The lowest ⁴P° level of Ar¹⁵⁺, by projecting the repulsion

Ar¹⁵⁺ has three electrons around a clamped point nucleus of charge Z = 18. In the continuum, H = Σᵢ(pᵢ²/2 − 18/rᵢ) + Σᵢ<ⱼ 1/rᵢⱼ hartree. The sector ⁴P° has spin 3/2, L = 1 and odd parity, with multiplets at E₁ ≤ E₂ ≤ …. Enclose E₁.

Bounds and ranges are rounded outwards (lower ends down, upper ends up), with the blocks' levels rounded down. The shares kept and each step's gap come from the printed numbers.

Without repulsion the orbitals lie at −162/n², and ⁴P° begins with 1s2s2p at −243; 1s2s3p, 1s2p3s and 1s2p3d at −220.5. So E₁ ≥ −243. As Z → ∞ the lowest level becomes 1s2s2p. The hydrogenic Slater integrals of 1s2s2p, in units of Z, are F⁰ = 17/81, G⁰ = 16/729 for 1s2s; F⁰ = 59/243, G¹ = 112/2187 for 1s2p; F⁰ = 83/512, G¹ = 45/512 for 2s2p.

For a projector P on pair functions, Cauchy–Schwarz gives 1/r₁₂ ≥ P(P r₁₂ P)⁻¹P (Bazley). With a single function this replaces ⟨1/r₁₂⟩ by 1/⟨r₁₂⟩. At Z = 18 the three pairs of 1s2s2p ⁴P° are:
pair | number | ⟨1/r₁₂⟩ | ⟨r₁₂⟩ | share kept
1s2s ³S | 1 | F⁰ − G⁰ = 3.383 | 0.3479 | 85%
1s2p ³P° | 1 | F⁰ − G¹/3 = 4.063 | 0.2990 | 82%
2s2p ³P° | 1 | F⁰ − G¹/3 = 2.391 | 0.4948 | 85%
Summed over pairs, that keeps 8.24 of a repulsion of 9.84.

Let P cover all pairs from 1s–2s, 2p, so that an electron outside this set feels no repulsion. Lower all omitted orbitals of each l to the first of them, written for instance ≥3p (Fox). This comparison Hamiltonian splits into blocks. The inner block, with all three in the set, has one state, at −234.724. The others have infinitely degenerate levels. Here are the lowest few, one for each symmetry of the core, which is named by its largest component:
1s2s ³S + ≥3p: −199.626 − 162/9 ≥ −217.626
1s2p ³P° + ≥3s: −199.133 − 162/9 ≥ −217.133
1s + ≥3s, ≥3p: −162.000 − 162/9 − 162/9 ≥ −198.000
No such block undercuts −234.724, so E₁ ≥ −234.724.

Next we add hydrogenic shells or compact orbitals r^(l+j) exp(−14.4r), j = 0, 1, …, whose one-electron levels are also replaced by lower bounds. Compact (1,1) means one s and one p in all. At each step E₁ lies above the lesser of the two block columns, and below full CI in the same orbitals, all verified in interval arithmetic. Gaps are relative to 9.593, the best CI energy's rise above −243, and times leave out the integrals and the other moves.
step | added | states | inner block's lowest level | lowest other block | CI | gap | seconds | other moves tried, and their gaps
1 | 1s–2s, 2p | 1 | −234.724 | ³S + ≥3p at −217.626 | −233.163 | 16% | 0.02 | –
2 | compact (1,1) | 8 | −233.843 | ³S + ≥3p at −217.270 | −233.269 | 6.0% | <0.01 | 3s, 3p: 12%
3 | compact (2,2,1) | 42 | −233.524 | ³S + ≥3p at −217.195 | −233.374 | 1.6% | 0.02 | 3s, 3p: 4.2%
4 | compact (3,3,2,1) | 149 | −233.459 | ³S + ≥3p at −217.179 | −233.400 | 0.62% | 0.03 | 3s, 3p: 1.2%; 3d: 1.5%
5 | compact (5,4,3,2) | 433 | −233.438 | ³S + ≥3p at −217.173 | −233.406 | 0.33% | 0.05 | 3s, 3p: 0.52%; 3d: 0.57%
6 | compact (7,6,5,4,3) | 2066 | −233.422 | ³S + ≥3p at −217.169 | −233.407 | 0.16% | 0.1 | 3s, 3p: 0.33%; 3d: 0.32%
7 | 3d | 2398 | −233.421 | ³S + ≥3p at −217.169 | −233.407 | 0.15% | 0.2 | 3s, 3p: 0.16%
Thus −233.421 ≤ E₁ ≤ −233.407, from step 7.

These diagnostics are uncertified, and use unrounded values. The last CI state's repulsion of 9.35 comes mainly from the pair symmetries below. The fourth column is the share that the projection misses in each step's own CI state. The last is how far the lowest inner level, whichever state that then is, falls if this symmetry's repulsion is dropped.
symmetry | pairs | repulsion | missed at steps 1–7 | fall
³P° | 2.00 | 6.10 | 16%, 4.3%, 1.2%, 0.58%, 0.37%, 0.17%, 0.17% | 6.25
³S | 1.00 | 3.25 | 15%, 2.3%, 0.71%, 0.40%, 0.24%, 0.11%, 0.11% | 3.29
In all 0.014 is missed, 74% of it in ³P° pairs, against a last gap of 0.014. Traces aside, the CI state (in brackets, the inner block's) has 2.000 (2.000) s and 1.000 (1.000) p electrons, and in unscreened orbitals it includes 99.1% (99.1%) 1s2s2p.

The ⁴P° continuum starts at the lowest ³S level of Ar¹⁶⁺, which a separate calculation puts in [−199.166, −199.164]. So E₁ is bound by 34.241 to 34.257 hartree (931.74 to 932.19 eV). With the inner block's next level in place of its lowest, the lower bound on E₂ first clears −233.407 at step 1, with −217.626, and reaches −217.169 at step 6, which proves E₂ − E₁ ≥ 16.238.

Beyond first order, Δ = E₁ + (3/4)Z² − 0.54647Z lies in [−0.258, −0.243]. Projection and CI at other charges give:
Si¹¹⁺, Z = 14 (1s–2s, 2p, 3d + 25 compact): E₁ in [−139.604, −139.593], Δ in [−0.255, −0.243]
Fe²³⁺, Z = 26 (1s–2s, 2p, 3d + 25 compact): E₁ in [−493.056, −493.034], Δ in [−0.265, −0.242]